Bounds along a uniform stretch of He₄⁶⁺ (square)

Two electrons move in the continuum around fixed nuclei: He(1), He(2), He(3) and He(4) go round a square of side R. In atomic units Ĥ = h₁ + h₂ + 1/r₁₂ + 21.6568…/R, with h = −∇²/2 − 2/r_He(1) − 2/r_He(2) − 2/r_He(3) − 2/r_He(4), and the last term of Ĥ is the Coulomb energy among the centres. A third electron is also added, with its own h and repulsions. The point group is D4h, with He(1) at (0.71, 0, 0)R, He(2) at (0, 0.71, 0)R, He(3) at (−0.71, 0, 0)R and He(4) at (0, −0.71, 0)R. Enclose the lowest singlet, triplet, doublet and quartet at R = 0.8, 1.25 and 2, and the two-electron levels between those sizes.

Bounds are rounded outwards (lower ones down, upper ones up), with a²L rounded down and the tangents' coefficients up. Gaps come from the printed numbers.

Certified lower bounds on the lowest few levels of h are:

R | 1a₁g | 1eu | 1b₁g | 1a₂u
0.8 | −10.034 | −7.028 | −4.343 | −5.247
1.25 | −7.296 | −5.902 | −4.607 | −4.227
2 | −5.160 | −4.686 | −4.287 | −3.206

The electrons' repulsion is positive, so filling those levels gives a lower bound, called bare. Bazley's bound restores part of the repulsion, by the Cauchy–Schwarz inequality 1/r₁₂ ≥ (Q r₁₂ Q)⁻¹ on a set Q of orbital pairs. Correlated Gaussians give the upper bound. If that lies below Bazley's bound ρ on the next level of the same symmetry (or a later one, if several are treated together), their residual, weighted by the inverse kinetic energy, gives a third lower bound (Temple and Lehmann). The lowest singlet has no node and so is totally symmetric, while for other spins the lower bounds are taken over every symmetry and Gaussians are tried in the likeliest. The leading configurations' weights are uncertified. These first tables omit the Coulomb energy among the centres, and give in brackets the gap to the upper bound as a share of the trial function's mean electron repulsion W.

R | lowest singlet found | W | bare | Bazley | ρ | best enclosure
0.8 | ¹A₁g (1a₁g)² 99% | 1.365 | −20.068 | −18.699 (5.4%) | −13.44 | [−18.62507708, −18.62507047] (0.00048%)
1.25 | ¹A₁g (1a₁g)² 97% | 0.932 | −14.592 | −13.623 (3.8%) | −10.858 | [−13.5873234, −13.5873095] (0.0015%)
2 | ¹A₁g (1a₁g)² 93%, (1eu)² 6% | 0.553 | −10.320 | −9.707 (2.8%) | −8.679 | [−9.69133631, −9.69132873] (0.0014%)

R | lowest triplet found | W | bare | Bazley | ρ | best enclosure
0.8 | ³Eu 1a₁g 1eu over 99% | 0.946 | −17.062 | −16.113 (2.0%) | −12.606 | [−16.0937873, −16.0936903] (0.010%)
1.25 | ³Eu 1a₁g 1eu over 99% | 0.687 | −13.198 | −12.503 (1.3%) | −9.891 | [−12.4941093, −12.4940964] (0.0019%)
2 | ³Eu 1a₁g 1eu 99% | 0.448 | −9.846 | −9.389 (1.7%) | −8.537 | [−9.3815397, −9.3815130] (0.0060%)

R | lowest doublet found | W | bare | Bazley | ρ | best enclosure
0.8 | ²Eu | 3.403 | −27.096 | −23.643 (4.3%) | −20.708 | [−23.5083, −23.4981] (0.30%)
1.25 | ²Eu | 2.457 | −20.494 | −17.959 (3.2%) | −15.616 | [−17.8914, −17.8796] (0.48%)
2 | ²Eu | 1.569 | −15.006 | −13.328 (2.7%) | −12.587 | [−13.328, −13.2856] (2.7%)

R | lowest quartet found | W | bare | Bazley | ρ | best enclosure
0.8 | ⁴A₂g | 2.783 | −24.090 | −21.266 (2.1%) | −18.142 | [−21.21351, −21.20852] (0.18%)
1.25 | ⁴A₂g | 2.076 | −19.100 | −16.986 (1.3%) | −14.331 | [−16.960283, −16.959554] (0.035%)
2 | ⁴A₂g | 1.401 | −14.532 | −13.111 (1.5%) | −11.013 | [−13.090505, −13.089720] (0.056%)

R | triplet − singlet with Bazley's bounds | with the best
0.8 | [2.51207047, 2.6053097] | [2.53128317, 2.53138678]
1.25 | [1.0843095, 1.1289036] | [1.0932002, 1.0932270]
2 | [0.30232873, 0.3254870] | [0.30978903, 0.30982331]

Scaling lengths by R turns R²Ĥ into a kinetic energy plus R times a fixed potential, so for the total energy R²E is concave. At each size a, adding the centres' unrounded energy gives totals L ≤ E ≤ U. Chords of a²L bound R²E from below, and the trial function, of kinetic energy T, gives the tangent a²T + a(U − T)R from above. U is raised by 0.0001, which covers the rounding of T for R ≥ a/2.

a | singlet [L, U] | T | a²L | tangent | halfway to the next size
0.8 | [8.4459, 8.4461] | 5.9078 | 5.4053 | 3.7810 + 2.0307R | E(1.025) ∈ [5.35, 5.57]
1.25 | [3.7381, 3.7383] | 3.7544 | 5.8407 | 5.8663 − 0.0201R | E(1.625) ∈ [1.96, 2.21]
2 | [1.1370, 1.1372] | 2.9493 | 4.5480 | 11.7972 − 3.6242R | —

a | triplet [L, U] | T | a²L | tangent | halfway to the next size
0.8 | [10.9772, 10.9775] | 7.5492 | 7.0254 | 4.8315 + 2.7427R | E(1.025) ∈ [6.93, 7.24]
1.25 | [4.8313, 4.8315] | 5.0238 | 7.5489 | 7.8497 − 0.2403R | E(1.625) ∈ [2.52, 2.83]
2 | [1.4468, 1.4471] | 3.7026 | 5.7872 | 14.8104 − 4.5110R | —